Bound states of a waveguide junction with four leads

· · · · · · A →
← B · C D · E ·
· F G H I J K L
· · · M · · N ·
· O P Q · · · ·
← R · ↓ · · · ·

A to R are unit squares. Each arrow continues its row or column to infinity. With hard walls, bound the eigenvalues λₙ of −∇² below the continuum.

Bounds are rounded outwards (lower ones down, upper ones up). Gaps and binding energies come from the printed numbers.

The leads are 1 wide, so the continuum's edge is π² = 9.869604. Cutting off the leads and separating these pieces, with Neumann conditions on all sides that aren't entirely wall, can only lower any level that lies below the edge:

piece | size | hard on | levels/π²
A | 1×1 | left, top | (1/2)² + (1/2)² = 1/2; too high: (1/2)² + (3/2)² = 5/2
BF, DI, OR | 1×2 | bottom, top | 0 + (1/2)² = 1/4; too high: 0 + 1 = 1
CH | 1×2 | top | 0 + (1/4)² = 1/16; 0 + (3/4)² = 9/16; too high: 1 + (1/4)² = 17/16
E, M | 1×1 | left, right | too high: 1 + 0 = 1
G, J, P | 1×1 | bottom, top | too high: 0 + 1 = 1
K | 1×1 | no side | 0 + 0 = 0; too high: 0 + 1 = 1
L | 1×1 | right, bottom, top | too high: (1/2)² + 1 = 5/4
N | 1×1 | left, right, bottom | too high: 1 + (1/2)² = 5/4
Q | 1×1 | right | (1/2)² + 0 = 1/4; too high: (1/2)² + 1 = 5/4

With eight values below 1, at most eight levels lie there. Hard walls around CDHI (2×2, with 1/2) prove at least one.

Cut each lead off. A hard wall at the cut raises the levels. A Robin wall with the coefficient κ = √(t − ε), where t is that lead's threshold, can only lower any level that lies below the energy ε. With ε at the edge, finite elements (Lehmann–Goerisch from below, Ritz from above) bracket the count:

lead kept, in widths | Robin levels ≥ | hard levels ≤ | count | time
0 | 4.166, 6.542, 6.982, 7.678, 7.783, 8.345, 8.507, 10.34 | 4.167, 6.569, 8.281, 9.053, 9.658, 10.08 | 5 to 7 | 0.7 s
1/2 | 4.166, 6.557, 7.651, 8.194, 8.435, 8.662, 9.004, 10.34 | 4.167, 6.562, 7.988, 8.402, 8.945, 9.118, 10.01 | 6 to 7 | 1.0 s
3/2 | 4.166, 6.559, 7.802, 8.286, 8.626, 8.789, 9.234, 10.33 | 4.167, 6.561, 7.823, 8.304, 8.682, 8.843, 9.407, 10.36 | 7 | 1.0 s

Putting ε at each level gives the lower bounds below, and trial tails that decay at the rate κ give the upper ones. Binding is the edge minus the upper bound.

n | κ | lower | upper | binding/edge | gap/binding
1 | 2.387 | 4.16638 | 4.16642 | 57.8% | 0.00070%
2 | 1.819 | 6.55980 | 6.56008 | 33.5% | 0.0085%
3 | 1.434 | 7.81239 | 7.81253 | 20.8% | 0.0068%
4 | 1.254 | 8.29473 | 8.29491 | 16.0% | 0.011%
5 | 1.102 | 8.65292 | 8.65317 | 12.3% | 0.021%
6 | 1.027 | 8.81420 | 8.81445 | 10.7% | 0.024%
7 | 0.7507 | 9.30547 | 9.30580 | 5.71% | 0.059%

So exactly seven levels lie below the edge. The maps give the trial probabilities in percent (uncertified), with the sign of ψ, or ± where both signs matter.

n = 1, with under 1% in the leads:
 ·  ·  ·  ·  · <1  ·
<1  · 19 17  · <1  ·
<1  1 35 25  1 <1 <1
 ·  ·  2  ·  · <1  ·
<1 <1 <1  ·  ·  ·  ·
<1  ·  ·  ·  ·  ·  ·

n = 2, with under 1% in the leads:
  ·   ·   ·   ·   ·  <1   ·
 <1   ·  <1  <1   ·  +9   ·
 <1  <1  <1  <1  +9 +68  +7
  ·   ·  <1   ·   ·  +7   ·
 <1  <1  <1   ·   ·   ·   ·
 <1   ·   ·   ·   ·   ·   ·

n = 3, with 9% in the leads:
  ·   ·   ·   ·   ·  <1   ·
 <1   ·  −1  −2   ·  <1   ·
 <1  +1  +4  −2  <1  <1  <1
  ·   · +11   ·   ·  <1   ·
 +5 +16 +46   ·   ·   ·   ·
 +3   ·   ·   ·   ·   ·   ·

n = 4, with 5% in the leads:
  ·   ·   ·   ·   ·  <1   ·
+13   ·  ±1  −8   ·  <1   ·
+17 +14 +18  −7  −1  <1  <1
  ·   ·  +3   ·   ·  <1   ·
 −3  −3  −4   ·   ·   ·   ·
 −3   ·   ·   ·   ·   ·   ·

n = 5, with 15% in the leads:
  ·   ·   ·   ·   ·  <1   ·
+10   ·  <1  +1   ·  <1   ·
 +9  +1  −2  +1  <1  <1  <1
  ·   ·  −3   ·   ·  <1   ·
+23  +3  −5   ·   ·   ·   ·
+27   ·   ·   ·   ·   ·   ·

n = 6, with 14% in the leads:
  ·   ·   ·   ·   ·  <1   ·
+17   ·  ±1  +6   ·  <1   ·
+12  ±3 −15  +6  +2  <1  <1
  ·   ·  ±2   ·   ·  <1   ·
 −6  ±1  +7   ·   ·   ·   ·
 −8   ·   ·   ·   ·   ·   ·

n = 7, with 34% in the leads:
  ·   ·   ·   ·   · +47   ·
 <1   ·  <1  <1   · +15   ·
 <1  <1  <1  <1  −1  −2  <1
  ·   ·  <1   ·   ·  −1   ·
 <1  <1  <1   ·   ·   ·   ·
 <1   ·   ·   ·   ·   ·   ·